Free energy of the spin-½ XY antiferromagnet on the NbO net at T = 3

The infinite NbO net has sites A, B and C in each cell (x,y,z). The bonds are A–B, A–B(−1,−1,0), A–C, A–C(−1,0,−1), B–C(0,1,0), B–C(0,0,−1) and their translates, where a bare letter means cell 0. Each site has Pauli matrices X, Y, Z, and H is the sum of XᵢXⱼ + YᵢYⱼ over bonds. Bound f = −T ln tr e^(−H/T) per site.

Bounds are rounded outwards (lower ones down, upper ones up). Gaps and their scale Δ come from the printed numbers, and Δ is rounded up.

Cover the lattice with copies of a tile of N sites. The product of their Gibbs states gives Nf ≤ −T ln tr e^(−H_tile/T) + ⟨cut bonds⟩ (Gibbs–Bogoliubov). For a lower bound, put bonds related by H's symmetries in one class, and divide each coupling in the tile by the share of its class that the tiles keep. H is then the mean of that tiling's symmetric images, and as f is concave in H, Nf is at least the scaled tile's free energy.

The tile 1 = A, 2 = B, 3 = C has these levels, with Sᶻ = ΣZᵢ/2.
Sᶻ = ±1/2: on ↑↑↓, ↑↓↑, ↓↑↑, [0, 0, 2; 0, 0, 2; 2, 2, 0] gives −2√2, 0, 2√2
Sᶻ = ±3/2: 0
The trace is 2e^(0.9428) + 4 + 2e^(−0.943) ≈ 9.913, and the cut bonds average zero, so f ≤ −2.2938. Scaling 1–2, 1–3 by 3 makes the trace 2e^(2.82843) + 4 + 2e^(−2.83) ≈ 37.956, so f ≥ −3.6365.

The tile 1 = C(0,0,−1), 2 = B(0,−1,0), 3 = A, 4 = B, 5 = C, 6 = A(1,0,0), repeated by (2,0,0), (1,1,0) and (1,0,1), has these levels.
Sᶻ = 0: −8, −4 (×4), −2 (×4), 0 (×2), 2 (×4), 4 (×4), 8
Sᶻ = ±1: −4√3, −2√3 (×4), 0 (×5), 2√3 (×4), 4√3
Sᶻ = ±2: on ↑↑↑↑↑↓, ↑↑↑↑↓↑, ↑↑↑↓↑↑, ↑↑↓↑↑↑, ↑↓↑↑↑↑, ↓↑↑↑↑↑, [0, 0, 0, 0, 2, 2; 0, 0, 0, 2, 2, 0; 0, 0, 0, 2, 0, 2; 0, 2, 2, 0, 0, 0; 2, 2, 0, 0, 0, 0; 2, 0, 2, 0, 0, 0] gives −4, −2 (×2), 2 (×2), 4
Sᶻ = ±3: 0
The trace is e^(8/3) + 2e^(2.31) + 6e^(4/3) + 8e^(1.15) + 8e^(2/3) + … ≈ 120.74, so f ≤ −2.3968. Scaling 1–4, 3–4, 2–5, 3–5, 1–6, 2–6 by 2 makes the trace e^(16/3) + 2e^(4.62) + 6e^(8/3) + 8e^(2.31) + 8e^(4/3) + … ≈ 624.5, so f ≥ −3.2185.

These are the bounds from the most compact tiles found, with times that leave out that search.
N | bonds kept | f ≥ | f ≤ | time
3 | 2 of 6 | −3.6365 | −2.2938 | 0.02 s
6 | 6 of 12 | −3.2185 | −2.3968 | 0.02 s
9 | 10 of 18 | −3.1105 | −2.4290 | 0.05 s
12 | 14 of 24 | −3.0655 | −2.4451 | 3 s

Now order the sites by z, then y, then x, then letter. Give each a shield, a few earlier sites, and let h be its bonds to earlier sites. By strong subadditivity, f is at least the mean over sites of ⟨h⟩ − T[S(site and shield) − S(shield)]. Each term alone is at least −T ln λmax(R), where R is e^(−h/T) traced over the site.
A has the earlier neighbours B(−1,−1,0), C(−1,0,−1), and R has eigenvalues 2.000, 2.478 (×2), 2.957. Its shield then grows by B(0,−1,0), C(0,0,−1), C(0,1,−1).
B has the earlier neighbours A, C(0,0,−1), and R has eigenvalues 2.000, 2.478 (×2), 2.957. Its shield then grows by C(0,1,−1), C(1,1,−1), B(−1,0,0).
C has the earlier neighbours A, B(0,−1,0), and R has eigenvalues 2.000, 2.478 (×2), 2.957. Its shield then grows by C(−1,0,0), C(0,−1,0), C(−1,−1,0).
So −ln(2.957 × 2.957 × 2.957) gives f ≥ −3.26. The Markov entropy decomposition instead minimizes that mean over density matrices that agree wherever their images under H's symmetries overlap, with shields grown to k sites. Its gap to the best tiling's f ≤ −2.4451 is given relative to Δ = 0.671, the most that the best lower bound lets f lie below −T ln 2.
k | unknown averages | f ≥ | gap/Δ | time
2 | 4 | −2.9754 | 79% | 0.2 s
3 | 32 | −2.8113 | 55% | 0.4 s
4 | 122 | −2.7646 | 48% | 1 s
5 | 566 | −2.7499 | 45% | 8 s

These are some uncertified averages in the density matrices that attain those bounds, with a dash where none of them holds the sites.
average | k = 2 | k = 3 | k = 5
⟨XX⟩ on A, B | −0.415 | −0.376 | −0.342
⟨XX⟩ on A, B(0,−1,0) | 0.581 | 0.312 | 0.186
⟨XX⟩ on B(−1,−1,0), B(0,−1,0) | – | −0.278 | −0.176
⟨XX⟩ on C(−1,0,−1), B(0,−1,0) | – | −0.550 | −0.184
⟨XX⟩ on B(0,−1,0), C(−1,0,0) | – | 0.476 | 0.309

With translations as the only lattice symmetry, k = 4 gives −2.7893. For comparison, the high-temperature series −T ln 2 − 2T⁻¹ + (7/3)T⁻³ is no bound. It is set beside the bounds on f here.
T | k = 4 ≥ | tiles ≤ | series
12 | −8.485 | −8.414 | −8.483
6 | −4.492 | −4.350 | −4.481
3 | −2.765 | −2.445 | −2.660
3/2 | −2.361 | −1.685 | −1.682
3/4 | −2.408 | −1.486 | 2.344